The curvature of the energy in N for hard-core bosons on a graph of five sites and seven bonds

The bonds ⟨ij⟩ are 1–2, 1–3, 1–4, 2–5, 3–4, 3–5, 4–5. N bosons, at most one to a site, have H = Σ [V nᵢnⱼ − t(bᵢ†bⱼ + bⱼ†bᵢ)]. With E(N) the lowest eigenvalue, is G = E(N + 1) + E(N − 1) − 2E(N) positive?
  (a) N = 2; t = 2; V = −1
  (b) N = 2; t = 2 on 3–4 and 1 elsewhere; V = 1 on 1–2, 2–5, 3–4 and −2 elsewhere

Bounds are rounded outwards (lower ones down, upper ones up). Percentages come from the rounded numbers as printed.

(a) Take N = 1. No off-diagonal element is positive, so by Perron–Frobenius some ground state is nonnegative and has every symmetry. Up to the site permutations (1 5) and (3 4), the amplitudes (with their weights) are ψ₁ on 10000 (2), ψ₂ on 01000 (1), ψ₃ on 00100 (2). The weight w counts the configurations that share an amplitude. H is symmetric for the squared norm Σ wψ², and ⟨H⟩ = Σ wψ(Hψ)/Σ wψ². On the amplitudes, H acts as
  (Hψ)₁ = −2ψ₂ − 4ψ₃
  (Hψ)₂ = −4ψ₁
  (Hψ)₃ = −4ψ₁ − 2ψ₃
For any positive ψ, the lowest level is a weighted average of the entry-by-entry ratios Hψ/ψ, as the overlap of ψ with that nonnegative ground state shows. So the least ratio is a lower bound (Barta), while ⟨H⟩ is an upper bound. ψ = (27, 19, 29) gives Hψ = (−154, −108, −166), with ratios of about −5.70, −5.68, −5.72. The least gives E(1) ≥ −166/29 ≥ −5.7242, and ⟨H⟩ = (−8316 − 2052 − 9628)/(1458 + 361 + 1682) ≤ −5.7115.

Take N = 2. The amplitudes (with their weights) are ψ₁ on 11000 (2), ψ₂ on 10100 (4), ψ₃ on 10001 (1), ψ₄ on 01100 (2), ψ₅ on 00110 (1). Now
  (Hψ)₁ = −ψ₁ − 2ψ₃ − 4ψ₄
  (Hψ)₂ = −3ψ₂ − 2ψ₃ − 2ψ₄ − 2ψ₅
  (Hψ)₃ = −4ψ₁ − 8ψ₂
  (Hψ)₄ = −4ψ₁ − 4ψ₂ − 2ψ₄
  (Hψ)₅ = −8ψ₂ − ψ₅
ψ = (22, 29, 35, 28, 28) gives Hψ = (−204, −269, −320, −260, −260), with ratios of about −9.27, −9.28, −9.14, −9.29, −9.29. The least gives E(2) ≥ −65/7 ≥ −9.2858, and ⟨H⟩ = (−8976 − 31204 − 11200 − 14560 − 7280)/(968 + 3364 + 1225 + 1568 + 784) ≤ −9.2578.

Take N = 3. The amplitudes (with their weights) are ψ₁ on 11100 (4), ψ₂ on 11001 (1), ψ₃ on 10110 (2), ψ₄ on 10101 (2), ψ₅ on 01110 (1). Now
  (Hψ)₁ = −4ψ₁ − 2ψ₂ − 2ψ₄ − 2ψ₅
  (Hψ)₂ = −8ψ₁ − 2ψ₂
  (Hψ)₃ = −3ψ₃ − 4ψ₄ − 2ψ₅
  (Hψ)₄ = −4ψ₁ − 4ψ₃ − 4ψ₄
  (Hψ)₅ = −8ψ₁ − 4ψ₃ − ψ₅
ψ = (13, 12, 12, 15, 16) gives Hψ = (−138, −128, −128, −160, −168), with ratios of about −10.62, −10.67, −10.67, −10.67, −10.5. The least gives E(3) ≥ −32/3 ≥ −10.6667, and ⟨H⟩ = (−7176 − 1536 − 3072 − 4800 − 2688)/(676 + 144 + 288 + 450 + 256) = −9636/907 ≤ −10.6240.

Hence G ≥ −10.6667 − 5.7242 − 2·(−9.2578) = 2.1247 and G ≤ −10.624 − 5.7115 − 2·(−9.2858) = 2.2361, a range of 5.1% of the uncertified numerical value 2.180. So G > 0, and at any chemical potential μ strictly between −3.5336 and −1.4089, E − μN is lower at N = 2 than at 1 or 3.

(b) Take N = 1. Up to the site permutations (1 5) and (3 4), the amplitudes (with their weights) are ψ₁ on 10000 (2), ψ₂ on 01000 (1), ψ₃ on 00100 (2). Now
  (Hψ)₁ = −ψ₂ − 2ψ₃
  (Hψ)₂ = −2ψ₁
  (Hψ)₃ = −2ψ₁ − 2ψ₃
ψ = (17, 10, 24) gives Hψ = (−58, −34, −82), with ratios of about −3.41, −3.4, −3.42. The least gives E(1) ≥ −41/12 ≥ −3.4167, and ⟨H⟩ = (−1972 − 340 − 3936)/(578 + 100 + 1152) = −3124/915 ≤ −3.4142.

Take N = 2. The amplitudes (with their weights) are ψ₁ on 11000 (2), ψ₂ on 10100 (4), ψ₃ on 10001 (1), ψ₄ on 01100 (2), ψ₅ on 00110 (1). Now
  (Hψ)₁ = ψ₁ − ψ₃ − 2ψ₄
  (Hψ)₂ = −4ψ₂ − ψ₃ − ψ₄ − ψ₅
  (Hψ)₃ = −2ψ₁ − 4ψ₂
  (Hψ)₄ = −2ψ₁ − 2ψ₂ − 2ψ₄
  (Hψ)₅ = −4ψ₂ + ψ₅
ψ = (5, 17, 13, 11, 10) gives Hψ = (−30, −102, −78, −66, −58), with ratios −6, −6, −6, −6, −5.8. The least gives E(2) ≥ −6, and ⟨H⟩ = (−300 − 6936 − 1014 − 1452 − 580)/(50 + 1156 + 169 + 242 + 100) ≤ −5.9883.

Take N = 3. The amplitudes (with their weights) are ψ₁ on 11100 (4), ψ₂ on 11001 (1), ψ₃ on 10110 (2), ψ₄ on 10101 (2), ψ₅ on 01110 (1). Now
  (Hψ)₁ = −3ψ₁ − ψ₂ − ψ₄ − ψ₅
  (Hψ)₂ = −4ψ₁ + 2ψ₂
  (Hψ)₃ = −3ψ₃ − 2ψ₄ − ψ₅
  (Hψ)₄ = −2ψ₁ − 2ψ₃ − 6ψ₄
  (Hψ)₅ = −4ψ₁ − 2ψ₃ + ψ₅
ψ = (8, 4, 13, 26, 7) gives Hψ = (−61, −24, −98, −198, −51), with ratios of about −7.625, −6, −7.54, −7.62, −7.29. The least gives E(3) ≥ −61/8 = −7.625, and ⟨H⟩ = (−1952 − 96 − 2548 − 10296 − 357)/(256 + 16 + 338 + 1352 + 49) ≤ −7.5827.

Hence G ≥ −7.625 − 3.4167 − 2·(−5.9883) = 0.9349 and G ≤ −7.5827 − 3.4142 − 2·(−6) = 1.0031, a range of 7.0% of the numerical value 0.978. So G > 0, and at any chemical potential μ strictly between −2.5716 and −1.6367, E − μN is lower at N = 2 than at 1 or 3.